Weighted clusters for the spin-1 bilinear-biquadratic model on the anisotropic honeycomb lattice, J = (1, 0.3), b = −2

Spins 1 sit on the infinite anisotropic honeycomb lattice. Its 2D cell has two sites (A1, A2), and A2(−1,0) is A2 shifted by (−1,0) cells. Each cell's three bonds form two symmetry classes:
class 1, J₁ = 1: A1–A2, A1–A2(−1,0) (making chains)
class 2, J₂ = 0.3: A1–A2(0,−1) (making dimers)
H = Σ J [Sᵢ·Sⱼ + b (Sᵢ·Sⱼ)²] counts each bond once, with b = −2 and ħ = 1. Bound the ground-state energy per site, e.

Bounds are rounded outwards (lower ones down, upper ones up). Unless stated otherwise, gaps and percentages come from the printed numbers.

Let c₁, c₂ be the means of ⟨S·S⟩ over each class and q₁, q₂ those of ⟨(S·S)²⟩ over each class. Then e = c₁ + 0.15 c₂ − 2q₁ − 0.3 q₂. One bond has S·S = −2, −1, 1 at total spin 0, 1, 2, with levels −10, −3, −1 in class 1; −3, −0.9, −0.3 in class 2. Term by term, e ≥ −10 − (1/2) × 3 = −11.5000.

Any state bounds e from above. These repeat a unit along the given cell vectors, perhaps with commuting or disjoint gates on top, so that interval arithmetic can evaluate them on the infinite lattice.
optimized unit | repeated by | e ≤
two unentangled spins | (1,0) (0,1) | −5.75 + 10⁻⁶
two 10-site clusters | (4,−2) (1,−3) | −7.0786
two 10-site clusters joined by three 3-site gates | (4,−2) (1,−3) | −7.1777

For Anderson's cluster bound, spread one cell's total couplings, 2 for c₁, 0.3 for c₂, −4 for q₁ and −0.6 for q₂, over the matching terms in a cluster, to make an operator W. Averaged over its symmetry copies, ⟨W⟩ = 2e in the ground state, so e ≥ λ/2 for its lowest eigenvalue λ. The weights can be tuned, and other terms added with weights that cancel over equivalent places, since neither changes that average. These are six of 32 clusters tried with tuned weights, each the best trade-off of bound and simplicity in its size range, except V, picked as a weaker contrast:
I, A1 with its three neighbours: A1, A2(0,−1), A2, A2(−1,0)
II, a class-2 bond with three of its four neighbours: A1, A2(0,−1), A1(0,−1), A1(1,−1), A2(−1,0)
III, A1 with two of its three neighbours and four further sites: A1, A2, A2(−1,0), A1(0,1), A1(−1,1), A1(1,0), A1(−1,0)
IV, A1 with its three neighbours and four further sites: A1, A2(0,−1), A2, A2(−1,0), A1(1,0), A1(−1,0), A2(1,0), A2(−2,0)
V, a hexagon with two of its six neighbours: A1, A2, A1(1,0), A2(1,−1), A1(1,−1), A2(0,−1), A1(0,1), A2(1,−2)
VI, A1 with its three neighbours and six further sites: A1, A2(0,−1), A2, A2(−1,0), A1(0,1), A1(−1,1), A1(1,0), A1(−1,0), A2(1,0), A2(−2,0)

The table has certified lower bounds on e, with the number of free weights in brackets. The gap is from a row's best bound to the best trial state's energy, relative to 4.1110, that state's depth below the infinite-temperature energy −46/15.
cluster | sites | bonds by class | equal weights | tuned weights | added pair terms | added four-site terms | gap | seconds
I | 4 | 2+1 | −7.8790 | none free | none free | none free | 17% | <0.1
II | 5 | 3+1 | −8.6457 | −7.8692 (4) | −7.8584 (8) | −7.8584 (9) | 17% | 0.1
III | 7 | 4+2 | −7.7094 | −7.5586 (2) | −7.4829 (8) | −7.4829 (9) | 7.4% | 0.4
IV | 8 | 6+1 | −7.7988 | −7.5157 (4) | −7.4734 (12) | −7.4698 (30) | 7.1% | 3
V | 8 | 4+4 | −7.9751 | −7.8790 (2) | −7.7783 (4) | none free | 15% | 0.4
VI | 10 | 6+3 | −7.8189 | −7.4746 (6) | −7.4359 (26) | not run | 6.3% | 47
On VI, tuned weights close 54% of the gap from −7.8189 and added pair terms 6.0%. The 7 sites of III beat the 8 of V by 0.2954.

Number the sites of IV from 1 to 8. Each row's terms share its weight evenly.
for | terms | equal weight | mean in a ground state of that W | tuned weight
c₁ | 1–3, 1–4 | 2/3 | −1.074 | 1.22
c₁ | 3–5, 4–6 | 2/3 | −1.002 | 0.73
c₁ | 5–7, 6–8 | 2/3 | −1.643 | 0.05
c₂ | 1–2 | 0.3 | −1.284 | 0.3
q₁ | 1–3, 1–4 | −4/3 | 2.475 | −2.47
q₁ | 3–5, 4–6 | −4/3 | 2.454 | −0.96
q₁ | 5–7, 6–8 | −4/3 | 3.381 | −0.57
q₂ | 1–2 | −0.6 | 2.755 | −0.6
Equal weights let q₁ be 2.454 on 3–5 but 3.381 on the equivalent 5–7. Tuning gives these two terms the weights −0.48 and −0.29, and both means become 2.744 in a mixture of the tuned W's lowest states. For total Sᶻ = 0, 1, 2, 3, 4, W's lowest levels are −15.0313, −15.0313, −15.0313, −14.1028, −13.7205, and no other sector goes below the least of them. With these rounded weights, interval Cholesky factorization proves W ≥ −15.0313, so e ≥ −7.5157.

That optimum still tells apart operators that the lattice makes equivalent. Added terms equalize the sets (a), (b) and (c) in turn, each the best of up to four tried, using five of the eight further free weights.
set | added terms | mean just before its turn | weight
(a) | (S·S)² on 1–7, 1–8 | 1.694 | −0.71
(a) | (S·S)² on 3–6, 4–5 | 1.867 | 0.71
(b) | (S·S)² on 1–5, 1–6 | 1.213 | −1.08
(b) | (S·S)² on 3–4 | 1.188 | −0.28
(b) | (S·S)² on 3–7, 4–8 | 1.216 | 1.36
(c) | S·S on 1–5, 1–6 | 0.614 | −1.72
(c) | S·S on 3–4 | 0.613 | 0.5
(c) | S·S on 3–7, 4–8 | 0.642 | 1.22
The eight earlier weights are now 2.1, −0.27, 0.17, 0.3, −2.35, −1.1, −0.55, −0.6. With this rounding, W ≥ −14.9547, so e ≥ −7.4774, a gain of 0.0383. With unrounded weights, the three steps bring 54%, 15% and 31% of the gain. The table's −7.4734 comes from a separate certificate, with all twelve free weights tuned to seven decimals.

The best lower bound is the table's entry for VI with added pair terms, whose certificate isn't printed. So −7.4359 ≤ e ≤ −7.1777, which is 1.4277 to 1.6859 below the unentangled state's −5.75. Diagonalizing 12 sites with periods (2,−2) (1,2) gives an uncertified −7.4525, which the lower bound rules out for the infinite lattice.
uncertified mean | optimum of cluster VI | best trial state | difference × coefficient in e
c₁ | −1.2548 | −1.2350 | 0.0198
c₂ | −0.6268 | −0.3823 | 0.0367
q₁ | 2.7621 | 2.7083 | 0.1076
q₂ | 1.8756 | 1.5626 | 0.0939
The last column adds up to 0.2580, which differs from cluster VI's gap of 0.2582 owing to rounding.

Retuning cluster IV, without added terms, at other values of b gives these bounds, beside its uncertified means:
b | e ≥ | c₁ | c₂ | q₁ | q₂
−3.5 | −12.1431 | −1.20 | −0.79 | 2.77 | 2.17
−3 | −10.5974 | −1.21 | −0.81 | 2.76 | 2.18
−2.5 | −9.0544 | −1.22 | −0.84 | 2.76 | 2.18
−1.5 | −5.9842 | −1.27 | −0.92 | 2.72 | 2.19
−1 | −4.4656 | −1.30 | −0.99 | 2.69 | 2.20
0 | −1.5423 | −1.38 | −1.10 | 2.44 | 2.10
Used as a trial state at another b, the original ground state has energy e + (q₁ + 0.15 q₂)(b + 2), which can't be below that row's bound. Since e ≤ −7.1777, b = 0 gives q₁ + 0.15 q₂ ≥ (−1.5423 + 7.1777)/2 ≥ 2.817 and b = −3.5 gives q₁ + 0.15 q₂ ≤ (−12.1431 + 7.1777)/(−1.5) ≤ 3.311.